Two-electron density-matrix bounds for quinoxaline (C₈H₆N₂), (12e, 12o)

The model geometry is planar C2v, with these bond lengths in Å: C1–C2 1.41; C1–C8, C2–C3 1.37; C3–C4, C7–C8 1.41; C4–N1, C7–N2 1.35; C4–C7 1.42; C5–N1, C6–N2 1.30; C5–C6 1.41; C1–H1, C2–H2 1.08; C3–H3, C8–H6 1.08; C5–H4, C6–H5 1.08. Angles: C7–C4–C3 119°, N1–C4–C3 120°, H3–C3–C4 118°, H2–C2–C3 120°, H4–C5–N1 117°. H is the Coulomb Hamiltonian of 12 electrons in the 12 natural orbitals of a ¹A₁ CASSCF/6-31G solution, with 28 inner orbitals (15 a₁, 13 b₂) kept full. This finite model is defined by its integrals in double precision, and its lower bounds say nothing about the continuum.

Orbitals (C2v labels; main atomic weights):
1 (a₁): σ(C1–C2); C1/C2 2p 76%, C1/C2 2s 21%
2 (b₁): π(C–C, C–N); C4/C7 2p 42%, C3/C8 2p 20%, C1/C2 2p 16%
3 (b₁): π(C–C, C–N); C5/C6 2p 34%, C1/C2 2p 32%, N 2p 21%
4 (a₂): π(C–C, C–N); C3/C8 2p 34%, N 2p 30%, C4/C7 2p 21%
5 (b₁): π(C–C); C4/C7 2p 37%, C5/C6 2p 33%, C1/C2 2p 30%
6 (a₂): π(C–C, C–N); N 2p 38%, C3/C8 2p 32%
7 (b₁): π*(C–C, C–N); N 2p 38%, C3/C8 2p 29%, C5/C6 2p 20%
8 (a₂): π*(C–C); C4/C7 2p 39%, C1/C2 2p 31%, C5/C6 2p 30%
9 (b₁): π*(C–C, C–N); C3/C8 2p 39%, N 2p 25%, C4/C7 2p 21%
10 (a₂): π*(C–C, C–N); C5/C6 2p 39%, C1/C2 2p 31%
11 (a₂): π*(C–C, C–N); C4/C7 2p 39%, C3/C8 2p 22%, C1/C2 2p 17%
12 (b₂): σ*(C1–C2); C1/C2 2p 57%, C1/C2 2s 40%

The determinant Φ with occupations |222222000000⟩ lies at −415.1573 hartree. E is H's lowest singlet eigenvalue, in millihartree (mEh) from there, and −E will be called the correlation energy. How closely does each positivity condition bound E, and what does it forbid?

Energy bounds are rounded outwards (lower ones down, upper ones up). The gaps and percentages that follow come from the printed numbers, and are rounded down where marked ≥.

⟨H⟩ is linear in the one- and two-electron density matrices (the moments), so its minimum under conditions that every state obeys is a lower bound, here certified in interval arithmetic. The minimizing moments are called the optimum. With annihilators a, occupations n = a†a and their total N, ⟨B†B⟩ ≥ 0 for any linear combination B of monomials aa (D), a†a† (Q) or a†a (G). For aaa (T1) or a†aa (T2), the three-electron terms cancel in ⟨B†B + BB†⟩ ≥ 0. The moments are spin-invariant, and obey the sum rules ⟨X(N − 12)⟩ = ⟨XS_z⟩ = 0 for X = 1 or a†a. So the 12 electrons form 21 singlet and 45 triplet pairs, as do the 12 holes. The 1,692 distinct moments fill blocks of these sizes.
operators | A₁ | A₂ | B₁ | B₂
D, Q, spin 0 | 32 | 10 | 10 | 26
D, Q, spin 1 | 20 | 10 | 10 | 26
G, spin 0 | 52 | 20 | 20 | 52
G, spin 1 | 52 | 20 | 20 | 52
T1, spin 1/2 | 101 | 185 | 185 | 101
T1, spin 3/2 | 45 | 65 | 65 | 45
T2, spin 1/2 | 304 | 560 | 560 | 304
T2, spin 3/2 | 146 | 250 | 250 | 146

H couples Φ by V = 84 mEh to a function with occupations |222211110000⟩ that lies Δ = 629 above it, so those two alone reach about Δ/2 − √(V² + Δ²/4) = −11. Full CI (58,016 ¹A₁ functions) gives a state Ψ with the leading weights |222222000000⟩ 0.791, |222211110000⟩ 0.024, |222121101000⟩ 0.023, |222220200000⟩ 0.018, |222202020000⟩ 0.012, |221221100100⟩ 0.012 and occupations 1.982, 1.961, 1.939, 1.914, 1.893, 1.856, 0.149, 0.106, 0.088, 0.058, 0.036, 0.018. Ψ proves E ≤ −165.41 and is numerically exact, so a lower bound's gap to that is its own slack. Among cheaper upper bounds, CISD (227 functions) gives −142, CISDT (1,647 functions) gives −145 and CISDTQ (7,442 functions) gives −163.70.

In the ladder, Pauli caps each spin orbital at one electron. An eigenvalue is the least value of a condition's mean square over B with coefficients of norm 1, and the last column has those below −10⁻⁵ of the next two conditions, at each optimum.
conditions | E ≥ | gap | gap over −E | seconds | eigenvalues
D | −9740 | 9574.59 | 5788% | 1.3 | Q −5.0, G −30
D+Pauli | −6634 | 6468.59 | 3911% | 1.6 | Q −1.0, G −10
DQ | −3430 | 3264.59 | 1974% | 1.5 | G −5.0, T1 −0.50
DG | −211.2 | 45.79 | 28% | 2.3 | Q −0.052, T1 −0.053
DQG | −203.3 | 37.89 | 23% | 2.3 | T1 −0.020, T2 −0.028
DQG+T1 | −181.00 | 15.59 | 9.4% | 5.5 | T2 −0.0075
DQG+T2 | −167.64 | 2.23 | 1.3% | 75 | T1 −0.00003
DQG+T1+T2 | −167.64 | 2.23 | 1.3% | 76 | –

D alone lets orbital 1 [σ(C1–C2)] hold 5.99 electrons, and Pauli closes 32% of the D gap.

The D+Pauli optimum violates Q, for example on orbital 1 [σ(C1–C2)]. For B = a†₁↑a†₁↓, B†B = (1−n₁↑)(1−n₁↓) = 1 − n₁↑ − n₁↓ + n₁↑n₁↓ has the mean 0.005 in Ψ, but −1.000 in that optimum. In all, Q closes 50% of the D+Pauli gap. Imposing this inequality alone gives E ≥ −6057, or 18% of the gain from Q.

The DQ optimum violates G, for example on orbitals 9, 11 [π*(C–C, C–N)]. For B = a†₉↑a₁₁↑, B†B = (1−n₉↑)n₁₁↑ = n₁₁↑ − n₉↑n₁₁↑ has the mean 0.017 in Ψ, but −1.312 in that optimum. In all, G closes 99% of the DQ gap. Imposing this inequality alone gains next to nothing. All of G on these 2 orbitals gains next to nothing.

The DG optimum violates Q, for example on orbitals 5 [π(C–C)] and 8 [π*(C–C)]. Take B₁ = a†₈↑a†₈↓ and B₂ = a†₅↑a†₅↓.
rounded mean of | Ψ | DG
B₁†B₁ = (1−n₈↑)(1−n₈↓) = 1 − n₈↑ − n₈↓ + n₈↑n₈↓ | 0.913 | 0.911
B₂†B₂ = (1−n₅↑)(1−n₅↓) = 1 − n₅↑ − n₅↓ + n₅↑n₅↓ | 0.019 | 0.008
B₁†B₂ = a₈↓a₈↑a†₅↑a†₅↓ = a†₅↑a†₅↓a₈↓a₈↑ | −0.116 | −0.126
In the last column the cross term's size exceeds the Cauchy–Schwarz limit √(0.911×0.008) = 0.085. For B = B₁ + 5B₂, ⟨B†B⟩ = 0.911 + 25×0.008 − 10×0.126 = −0.149, against 0.228 in Ψ. In all, Q closes 17% of the DG gap. Imposing this 2×2 block alone gains next to nothing. All of Q on these 2 orbitals gains next to nothing.

The DQG optimum violates T1, for example on orbitals 1 [σ(C1–C2)], 11 [π*(C–C, C–N)] and 12 [σ*(C1–C2)]. Take B₁ = a₁₂↑a₁₁↑a₁↓ and B₂ = a₁₂↑a₁₁↓a₁↑ (braces are anticommutators).
rounded mean of | Ψ | DQG
{B₁†, B₁} = n₁↓n₁₁↑n₁₂↑ + (1−n₁↓)(1−n₁₁↑)(1−n₁₂↑) = 1 − n₁↓ − n₁₁↑ − n₁₂↑ + n₁↓n₁₁↑ + n₁↓n₁₂↑ + n₁₁↑n₁₂↑ | 0.0032 | 0.0016
{B₂†, B₂} = n₁↑n₁₁↓n₁₂↑ + (1−n₁↑)(1−n₁₁↓)(1−n₁₂↑) | 0.0007 | 0.0001
{B₁†, B₂} = [n₁₂↑ + (1−n₁₂↑)]a†₁↓a†₁₁↑a₁₁↓a₁↑ = a†₁↓a†₁₁↑a₁₁↓a₁↑ | 0.0002 | 0.0027
In the last column the cross term's size exceeds the Cauchy–Schwarz limit √(0.0016×0.0001) = 0.0004. For B = B₁ − B₂, ⟨B†B + BB†⟩ = 0.0016 + 0.0001 − 2×0.0027 = −0.0037, against 0.0035 in Ψ. In all, T1 closes 59% of the DQG gap. Imposing this 2×2 block alone gains next to nothing. All of T1 on these 3 orbitals gains next to nothing.

The DQG optimum violates T2, for example on orbitals 2, 4 [π(C–C, C–N)], 5 [π(C–C)], 8 [π*(C–C)] and 9 [π*(C–C, C–N)]. Take B₁ = a†₄↓a₈↑a₂↑ and B₂ = a†₅↓a₉↑a₂↑.
rounded mean of | Ψ | DQG
{B₁†, B₁} = n₂↑(1−n₄↓)n₈↑ + (1−n₂↑)n₄↓(1−n₈↑) = n₄↓ − n₂↑n₄↓ + n₂↑n₈↑ − n₄↓n₈↑ | 0.0124 | −0.0001
{B₂†, B₂} = n₂↑(1−n₅↓)n₉↑ + (1−n₂↑)n₅↓(1−n₉↑) | 0.0128 | −0.0001
{B₁†, B₂} = −[n₂↑ + (1−n₂↑)]a†₅↓a†₈↑a₉↑a₄↓ = −a†₅↓a†₈↑a₉↑a₄↓ | 0.0008 | 0.0034
The last column's −0.0001 for B₁ is already impossible, and the cross term makes it worse. For B = B₁ − B₂, ⟨B†B + BB†⟩ = −0.0001 − 0.0001 − 2×0.0034 = −0.0070, against 0.0236 in Ψ. In all, T2 closes 94% of the DQG gap. Imposing this 2×2 block alone gains next to nothing. All of T2 on these 5 orbitals gives E ≥ −202.9, or 1.1% of the gain from T2.

The DQG+T1 optimum violates T2, for example on orbitals 1 [σ(C1–C2)], 10, 11 [π*(C–C, C–N)] and 12 [σ*(C1–C2)]. Take B₁ = a†₁₀↑a₁₂↑a₁↑ and B₂ = a†₁₁↑a₁₂↑a₁↑.
rounded mean of | Ψ | DQG+T1
{B₁†, B₁} = n₁↑(1−n₁₀↑)n₁₂↑ + (1−n₁↑)n₁₀↑(1−n₁₂↑) = n₁₀↑ − n₁↑n₁₀↑ + n₁↑n₁₂↑ − n₁₀↑n₁₂↑ | 0.0008 | 0.0004
{B₂†, B₂} = n₁↑(1−n₁₁↑)n₁₂↑ + (1−n₁↑)n₁₁↑(1−n₁₂↑) | 0.0007 | −0.0002
{B₁†, B₂} = −[n₁↑n₁₂↑ − (1−n₁↑)(1−n₁₂↑)]a†₁₁↑a₁₀↑ = (1 − n₁↑ − n₁₂↑)a†₁₁↑a₁₀↑ | 0.0001 | 0.0011
The last column's −0.0002 for B₂ is already impossible, and the cross term makes it worse. For B = B₁ − B₂, ⟨B†B + BB†⟩ = 0.0004 − 0.0002 − 2×0.0011 = −0.0020, against 0.0013 in Ψ. In all, T2 closes 86% of the DQG+T1 gap. Imposing this 2×2 block alone gains next to nothing. All of T2 on these 4 orbitals gains next to nothing.

The optima's moments, here and above, are uncertified. In this selection, n with no arrow counts both spins, and S is an orbital's spin.
rounded mean of | Ψ | DQG+T1+T2 | DQG+T1 | DQG | DQ
n₁ | 1.982 | 1.982 | 1.977 | 1.977 | 1.000
n₂ | 1.961 | 1.960 | 1.958 | 1.948 | 1.000
n₃ | 1.939 | 1.937 | 1.935 | 1.928 | 1.000
n₄ | 1.914 | 1.912 | 1.906 | 1.903 | 1.000
n₅ | 1.893 | 1.888 | 1.871 | 1.873 | 1.000
n₆ | 1.856 | 1.850 | 1.835 | 1.832 | 1.000
n₇ | 0.149 | 0.155 | 0.176 | 0.176 | 1.000
n₈ | 0.106 | 0.112 | 0.130 | 0.124 | 1.000
n₉ | 0.088 | 0.090 | 0.095 | 0.099 | 1.000
n₁₀ | 0.058 | 0.060 | 0.062 | 0.069 | 1.000
n₁₁ | 0.036 | 0.037 | 0.037 | 0.047 | 1.000
n₁₂ | 0.018 | 0.018 | 0.019 | 0.023 | 1.000
a†₇↑a†₇↓a₆↓a₆↑ | −0.137 | −0.139 | −0.134 | −0.123 | 0.000
a†₈↑a†₈↓a₅↓a₅↑ | −0.116 | −0.117 | −0.124 | −0.116 | 0.000
a†₉↑a†₉↓a₄↓a₄↑ | −0.071 | −0.070 | −0.066 | −0.066 | 0.000
S₇·S₉ | −0.021 | −0.021 | −0.018 | −0.020 | 0.000
S₄·S₆ | −0.020 | −0.020 | −0.018 | −0.019 | 0.000

So −167.64 ≤ E ≤ −165.41. CISD provably holds at least 142/203.3 ≥ 69.8% of the correlation energy by DQG, and 142/167.64 ≥ 84.7% by DQG+T1+T2.